Handy–Bessis bounds for the double well 2x¹⁰ − 0.5x⁶

A particle on the whole line has H = p² + V, with V = 2x¹⁰ − 0.5x⁶ and ħ = 2m = 1. V has local minima of −0.0116 at x ≈ ±0.622; a local maximum of 0 at x = 0. Bound the lowest level, E₀.

Bounds, including derived ones, are rounded outwards (lower ones down, upper ones up). Widths come from the printed numbers.

The lowest state has no node, so μₜ = ∫xᵗψ dx are the moments of a positive measure. For a test function h, (H − E)h = R with
  R = −h″ + (2x¹⁰ − 0.5x⁶ − E)h.
At E = E₀, ∫Rψ dx = 0. Taking h = xᵗ for even t gives
  2μₜ₊₁₀ − 0.5μₜ₊₆ − Eμₜ − t(t − 1)μₜ₋₂ = 0
With μ₀ = 1, in terms of E, μ₂, μ₄, μ₆ and μ₈,
  μ₁₀ = 0.5E + 0.25μ₆
  μ₁₂ = 1 + 0.5Eμ₂ + 0.25μ₈
  μ₁₄ = (2E + 96μ₂ + 8Eμ₄ + μ₆)/16
  μ₁₆ = (4 + 2Eμ₂ + 240μ₄ + 8Eμ₆ + μ₈)/16
  μ₁₈ = (2E + 96μ₂ + 8Eμ₄ + 1793μ₆ + 32Eμ₈)/64

Their Hankel matrix must be positive. For instance,
  μ₆μ₁₀ − μ₈² = 0.5Eμ₆ + 0.25μ₆² − μ₈² ≥ 0
  μ₈μ₁₂ − μ₁₀² = (−4E² − 4Eμ₆ + 16μ₈ + 8Eμ₂μ₈ − μ₆² + 4μ₈²)/16 ≥ 0
Where that fails, some h has R > 0, which the integral above forbids at E₀. At E = 0.6,
  h = x⁴ − 10x² + 27
  h″ = 12x² − 20
  R = 2x¹⁴ − 20x¹² + 53.5x¹⁰ + 5x⁸ − 13.5x⁶ − 0.6x⁴ − 6x² + 3.8
R is positive, with minimum 0.64 at x ≈ ±0.717. As h > 0 too, the local energy E + R/h exceeds E, and E₀ > 0.6 (Barta).
At E = 2,
  h = x⁶ − 10x⁴ + 40x² − 41
  h″ = 30x⁴ − 120x² + 80
  R = 2x¹⁶ − 20x¹⁴ + 79.5x¹² − 77x¹⁰ − 20x⁸ + 18.5x⁶ − 10x⁴ + 40x² + 2
R is positive, with minimum 2.0 at x = 0. Here h changes sign at x ≈ ±1.23. Kept only where h < 0, so that hR < 0, the test function is a trial state of energy below E, so E₀ < 2.
The table has the best bounds found as more moments are used, each with an exactly checked h. Diagonalization guides the search for E. The interval's width is relative to the first excitation energy, E₁ − E₀ ≈ 4.14.

moments up to | largest parity block | E₀ | width | seconds
x¹⁰ | 3 | ≥ −0.1 | — | 0.02
x¹² | 4 | ≥ −0.1 | — | 0.02
x¹⁴ | 4 | ≥ 0.8 | — | 0.03
x¹⁶ | 5 | [1.27, 1.80] | 0.13 | 0.03
x²⁰ | 6 | [1.30, 1.438] | 0.033 | 0.04
x²⁴ | 7 | [1.397, 1.433] | 0.0087 | 0.05
x²⁸ | 8 | [1.397, 1.4044] | 0.0018 | 0.06
x³² | 9 | [1.40312, 1.4044] | 3.1×10⁻⁴ | 0.08
x⁴⁰ | 11 | [1.403317, 1.403360] | 1.0×10⁻⁵ | 0.1

Any positive factor may multiply both the measure and the test function, which changes the recursion. With moments up to x¹⁶, and factors scaled to the diagonalized state's size:

factor | E₀ | width
exp(−0.4x²) | [1.14, 1.88] | 0.18
exp(−x²) | [0.8, 1.61] | 0.20
exp(−3x²) | [1.20, 2.3] | 0.27
exp(−0.4x⁴) | [0.91, 1.56] | 0.16
exp(−x⁴) | [1.15, 1.60] | 0.11
exp(−2x⁴) | ≤ 2.2 | —

With the factor exp(−x⁴),
  R = −h″ + 8x³h′ + (2x¹⁰ − 16.5x⁶ + 12x² − E)h
  2μₜ₊₁₀ − 16.5μₜ₊₆ + 4(2t + 3)μₜ₊₂ − Eμₜ − t(t − 1)μₜ₋₂ = 0
At E = 1.33,
  h = x⁸ − 2.5x⁶ + 6x⁴ − 4.1x² + 6.1
  h′ = 8x⁷ − 15x⁵ + 24x³ − 8.2x
  h″ = 56x⁶ − 75x⁴ + 72x² − 8.2
  R = 2x¹⁸ − 5x¹⁶ − 4.5x¹⁴ + 33.05x¹² − 10.8x¹⁰ − 83.68x⁸ + 110.675x⁶ − 47.78x⁴ + 6.653x² + 0.087
R is positive, with minimum 0.049 at x ≈ ±0.606. Also h > 0, so E₀ > 1.33.
At E = 1.416,
  h = x¹⁰ − 4.6x⁸ + 7.9x⁶ − 13.7x⁴ + 9.08x² − 12.9
  h′ = 10x⁹ − 36.8x⁷ + 47.4x⁵ − 54.8x³ + 18.16x
  h″ = 90x⁸ − 257.6x⁶ + 237x⁴ − 164.4x² + 18.16
  R = 2x²⁰ − 9.2x¹⁸ − 0.7x¹⁶ + 48.5x¹⁴ − 20.19x¹² − 150.766x¹⁰ + 240.6936x⁸ − 143.5364x⁶ + 36.6392x⁴ − 3.25728x² + 0.1064
R is positive, with minimum 0.014 at x ≈ ±0.259. Here h changes sign at x ≈ ±1.82, so E₀ < 1.416.

moments up to | E₀ with this factor | width | seconds
x¹⁰ | ≥ −46.5 | — | 0.03
x¹² | [−15.4, 3.6] | 4.6 | 0.03
x¹⁴ | [1.15, 3.6] | 0.59 | 0.03
x¹⁶ | [1.15, 1.60] | 0.11 | 0.04
x²⁰ | [1.34, 1.412] | 0.017 | 0.04
x²⁴ | [1.397, 1.4045] | 0.0018 | 0.05
x²⁸ | [1.40309, 1.40349] | 9.7×10⁻⁵ | 0.07
x³² | [1.403305, 1.403343] | 9.2×10⁻⁶ | 0.08
x⁴⁰ | [1.40332387, 1.40332426] | 9.4×10⁻⁸ | 0.1

Let E* be the lowest level for odd states. With test functions x exp(−x⁴) h,
  R = −h″ + (8x³ − 2x⁻¹)h′ + (2x¹⁰ − 16.5x⁶ + 20x² − E)h
  2μₜ₊₁₀ − 16.5μₜ₊₆ + 4(2t + 5)μₜ₊₂ − Eμₜ − t(t + 1)μₜ₋₂ = 0
  μ₁₀ = 0.5E − 10μ₂ + 8.25μ₆
  μ₁₂ = 3 + 0.5Eμ₂ − 18μ₄ + 8.25μ₈
  μ₁₄ = (66E − 1160μ₂ + 8Eμ₄ + 673μ₆)/16
At E = 5.3,
  h = x⁸ − 4x⁶ + 10.3x⁴ − 9x² + 10.15
  h′ = 8x⁷ − 24x⁵ + 41.2x³ − 18x
  h″ = 56x⁶ − 120x⁴ + 123.6x² − 18
  R = 2x¹⁸ − 8x¹⁶ + 4.1x¹⁴ + 48x¹² − 65.65x¹⁰ − 128.8x⁸ + 317.325x⁶ − 210.59x⁴ + 44.7x² + 0.205
R is positive, with minimum 0.12 at x ≈ ±0.744. Also h > 0, so E* > 5.3.
At E = 5.56,
  h = x¹⁰ − 5x⁸ + 10.5x⁶ − 18x⁴ + 14.24x² − 15.98
  h′ = 10x⁹ − 40x⁷ + 63x⁵ − 72x³ + 28.48x
  h″ = 90x⁸ − 280x⁶ + 315x⁴ − 216x² + 28.48
  R = 2x²⁰ − 10x¹⁸ + 4.5x¹⁶ + 46.5x¹⁴ − 44.77x¹² − 160.52x¹⁰ + 396.84x⁸ − 370.71x⁶ + 171.72x⁴ − 38.7744x² + 3.4088
R is positive, with minimum 0.024 at x ≈ ±0.540. Here h changes sign at x ≈ ±1.79, so E* < 5.56.
Moments up to x⁴⁰ put E* in [5.53847749, 5.5384784], and E* − E₀ in [4.13515323, 4.13515453].